Bazley's bounds for two anyons with statistics parameter 1/3 in a trap, with van der Waals repulsion

Two anyons in a plane gain the phase exp(iπα), α = 1/3, on exchange, and their wavefunction vanishes at contact. They have H = ½(p₁² + p₂² + r₁² + r₂²) + V in oscillator units, with V = 80/r⁶ at distance r. E is the lowest level with relative angular momentum −2 + α and an unexcited centre of mass.

Bounds are rounded outwards (lower ones down, upper ones up). Gaps come from the printed numbers.

Write the state as f(r) times the free r^(5/3) exp(−r²/4). On f, H = 11/3 + K + V, and means ⟨…⟩ have the weight r^(13/3) exp(−r²/2). Here Krᵏ = k rᵏ − k(k + 10/3) rᵏ⁻², so Kr² = −32/3 + 2r². ⟨Krᵏ⟩ = 0 gives ⟨r²⟩ = 16/3, ⟨r⁴⟩ = 352/9, ⟨r⁶⟩ = 9856/27, ⟨r⁸⟩ = 335104/81 and ⟨r¹⁰⟩ = 13404160/243.

K has eigenfunctions f₀ = 1 and f₁ = 1 − (3/16)r², at 0 and 2, and ⟨f₁²⟩ = ⟨1 − (3/8)r² + (9/256)r⁴⟩ = 1 − 2 + 11/8 = 3/8. If P projects on the first n, Schwarz's inequality gives Bazley's V ≥ P(PV⁻¹P)⁻¹P. K plus this smaller operator is an n × n matrix with all other levels untouched, so its levels are lower bounds. V⁻¹ = r⁶/80 needs
⟨f₀|r⁶|f₀⟩ = ⟨r⁶⟩ = 9856/27
⟨f₀|r⁶|f₁⟩ = ⟨r⁶ − (3/16)r⁸⟩ = 9856/27 − 20944/27 = −1232/3
⟨f₁|r⁶|f₁⟩ = ⟨r⁶ − (3/8)r⁸ + (9/256)r¹⁰⟩ = 9856/27 − 41888/27 + 52360/27 = 6776/9.
Normalized, V⁻¹ ≈ [[4.563, −8.383], [−8.383, 25.10]], which is inverted before rounding.
n = 1 gives the level 80/(9856/27) ≈ 0.219 < 2, so E − 11/3 ≥ 0.219.
For n = 2, inverting and adding K gives [[0.567, 0.189], [0.189, 2.103]], with lowest eigenvalue 1.335 − √(0.768² + 0.189²) ≈ 0.544 < 4, so E − 11/3 ≥ 0.544.

Against the weight's r^(13/3), ⟨r⁻⁶⟩ diverges, so first-order theory gives no upper bound. Here are the bounds on E − 11/3, with gaps relative to V's shift of this level, about 0.982.
n | lower | below the final upper bound
1 | 0.219 | 78%
2 | 0.544 | 45%
4 | 0.919 | 6.5%
8 | 0.970 | 1.3%
16 | 0.9793 | 0.31%
32 | 0.98220 | 0.019%
Inner projections and Rayleigh–Ritz on 24 powers of r, odd ones included and the trial ones starting at r (0.23 s), give 0.9823818 ≤ E − 11/3 ≤ 0.9823888. Altogether 4.6490484 ≤ E ≤ 4.6490555.